Testing 14 moments of five fermion modes

The c are fermion operators, and n = c†c. Does any state have these means?
  (a) ⟨n₁⟩ = 0.42, ⟨n₃⟩ = 0.5, ⟨n₅⟩ = 0.42, ⟨n₁n₂⟩ = 0.32, ⟨n₁n₄⟩ = 0.08, ⟨n₂n₄⟩ = 0, ⟨n₃n₄⟩ = 0.08, ⟨n₃n₅⟩ = 0.32, ⟨n₄n₅⟩ = 0.08, ⟨c†₃c₅⟩ = −0.08, ⟨n₃c†₁c₂⟩ = −0.04, ⟨n₄c†₃c₅⟩ = 0.08, ⟨n₅c†₁c₂⟩ = 0, ⟨c†₁c†₃c₅c₂⟩ = −0.02
  (b) ⟨n₁⟩ = 0.55, ⟨n₃⟩ = 0.7, ⟨n₅⟩ = 0.35, ⟨n₁n₂⟩ = 0.45, ⟨n₁n₄⟩ = 0.3, ⟨n₂n₄⟩ = 0.4, ⟨n₃n₄⟩ = 0.45, ⟨n₃n₅⟩ = 0.25, ⟨n₄n₅⟩ = 0.25, ⟨c†₃c₅⟩ = −0.05, ⟨n₃c†₁c₂⟩ = −0.1, ⟨n₄c†₃c₅⟩ = 0.05, ⟨n₅c†₁c₂⟩ = 0, ⟨c†₁c†₃c₅c₂⟩ = 0
  (c) ⟨n₁⟩ = 0.46, ⟨n₃⟩ = 0.42, ⟨n₅⟩ = 0.36, ⟨n₁n₂⟩ = 0.28, ⟨n₁n₄⟩ = 0.18, ⟨n₂n₄⟩ = 0.18, ⟨n₃n₄⟩ = 0.02, ⟨n₃n₅⟩ = 0.32, ⟨n₄n₅⟩ = 0.02, ⟨c†₃c₅⟩ = 0.02, ⟨n₃c†₁c₂⟩ = 0.2, ⟨n₄c†₃c₅⟩ = −0.02, ⟨n₅c†₁c₂⟩ = −0.1, ⟨c†₁c†₃c₅c₂⟩ = 0
  (d) ⟨n₁⟩ = 0.44, ⟨n₃⟩ = 0.64, ⟨n₅⟩ = 0.6, ⟨n₁n₂⟩ = 0.36, ⟨n₁n₄⟩ = 0.04, ⟨n₂n₄⟩ = 0.36, ⟨n₃n₄⟩ = 0.56, ⟨n₃n₅⟩ = 0.24, ⟨n₄n₅⟩ = 0.16, ⟨c†₃c₅⟩ = 0, ⟨n₃c†₁c₂⟩ = 0.16, ⟨n₄c†₃c₅⟩ = 0, ⟨n₅c†₁c₂⟩ = 0.04, ⟨c†₁c†₃c₅c₂⟩ = 0

(a) For A = x₁·c†₁c₄c₂ + x₂·n₃c₄ + x₃·c†₅c₄c₃ + x₄·n₅c₄ with real x, every state has ⟨A†A + AA†⟩ = xᵀMx ≥ 0 (the T2 condition). Here Mᵢⱼ is the real part of ⟨Oᵢ†Oⱼ + OⱼOᵢ†⟩, for the operators O in A. The given means are real, so the adjoint of each operator has the same mean:
  M₁₁ = ⟨n₁⟩ − ⟨n₁n₂⟩ − ⟨n₁n₄⟩ + ⟨n₂n₄⟩; M₁₂ = −⟨n₃c†₁c₂⟩; M₁₃ = ⟨c†₁c†₃c₅c₂⟩; M₁₄ = −⟨n₅c†₁c₂⟩
  M₂₂ = ⟨n₃⟩; M₂₃ = −⟨c†₃c₅⟩ + ⟨n₄c†₃c₅⟩; M₂₄ = ⟨n₃n₅⟩
  M₃₃ = ⟨n₅⟩ + ⟨n₃n₄⟩ − ⟨n₃n₅⟩ − ⟨n₄n₅⟩; M₃₄ = −⟨n₄c†₃c₅⟩
  M₄₄ = ⟨n₅⟩
With the given numbers, M = [[0.02, 0.04, −0.02, 0], [0.04, 0.5, 0.16, 0.32], [−0.02, 0.16, 0.1, −0.08], [0, 0.32, −0.08, 0.42]]. No principal 2 × 2 minor is negative. Completing squares,
  50xᵀMx = (x₁ + 2x₂ − x₃)² + (5x₂ + 2x₃ − 2x₄)² + (1/17)(26x₂ + 17x₄)² − (744/17)x₂².

The squared forms are independent, so a negative coefficient makes xᵀMx negative for some x, and no state has these means. For example, A = −n₃c₄ + n₅c₄ + c†₁c₄c₂ + c†₅c₄c₃ demands ⟨n₁⟩ + ⟨n₃⟩ + 2⟨n₅⟩ + 2⟨c†₃c₅⟩ − ⟨n₁n₂⟩ − ⟨n₁n₄⟩ + ⟨n₂n₄⟩ + ⟨n₃n₄⟩ − 3⟨n₃n₅⟩ − ⟨n₄n₅⟩ + 2⟨n₃c†₁c₂⟩ − 4⟨n₄c†₃c₅⟩ − 2⟨n₅c†₁c₂⟩ + 2⟨c†₁c†₃c₅c₂⟩ ≥ 0, but 0.42 + 0.5 + 2·0.42 + 2·(−0.08) − 0.32 − 0.08 + 0.08 − 3·0.32 − 0.08 + 2·(−0.04) − 4·0.08 + 2·(−0.02) = −0.2.

(b) With the given numbers, M = [[0.2, 0.1, 0, 0], [0.1, 0.7, 0.1, 0.25], [0, 0.1, 0.3, −0.05], [0, 0.25, −0.05, 0.35]]. Completing squares,
  20xᵀMx = (2x₁ + x₂)² + (1/6)(2x₂ + 6x₃ − x₄)² + (1/111)(37x₂ + 16x₄)² + (335/74)x₄².

No square has a negative coefficient, which proves nothing by itself. But the means are those of 2|11100⟩ + 2|11010⟩ − |11001⟩ + |10110⟩ − |10011⟩ − 2|01110⟩ + |01101⟩ + 2|00111⟩ (created in the order of the modes), of squared norm 20.

(c) With the given numbers, M = [[0.18, −0.2, 0, 0.1], [−0.2, 0.42, −0.04, 0.32], [0, −0.04, 0.04, 0.02], [0.1, 0.32, 0.02, 0.36]]. Completing squares,
  50xᵀMx = (1/2)(−2x₂ + 2x₃ + x₄)² + (1/9)(9x₁ − 10x₂ + 5x₄)² + (1/639)(71x₂ + 203x₄)² − (7067/142)x₄².

No state has these means: A = n₃c₄ − n₅c₄ + c†₁c₄c₂ demands ⟨n₁⟩ + ⟨n₃⟩ + ⟨n₅⟩ − ⟨n₁n₂⟩ − ⟨n₁n₄⟩ + ⟨n₂n₄⟩ − 2⟨n₃n₅⟩ − 2⟨n₃c†₁c₂⟩ + 2⟨n₅c†₁c₂⟩ ≥ 0, but 0.46 + 0.42 + 0.36 − 0.28 − 0.18 + 0.18 − 2·0.32 − 2·0.2 + 2·(−0.1) = −0.28.

(d) With the given numbers, M = [[0.4, −0.16, 0, −0.04], [−0.16, 0.64, 0, 0.24], [0, 0, 0.76, 0], [−0.04, 0.24, 0, 0.6]]. Completing squares,
  25xᵀMx = 19x₃² + (1/4)(−2x₁ + 8x₂ + 3x₄)² + (1/36)(18x₁ + x₄)² + (229/18)x₄².

The means pass, and are those of 3|11001⟩ + |10110⟩ + |10101⟩ + 3|01110⟩ + |01101⟩ − 2|00111⟩, of squared norm 25.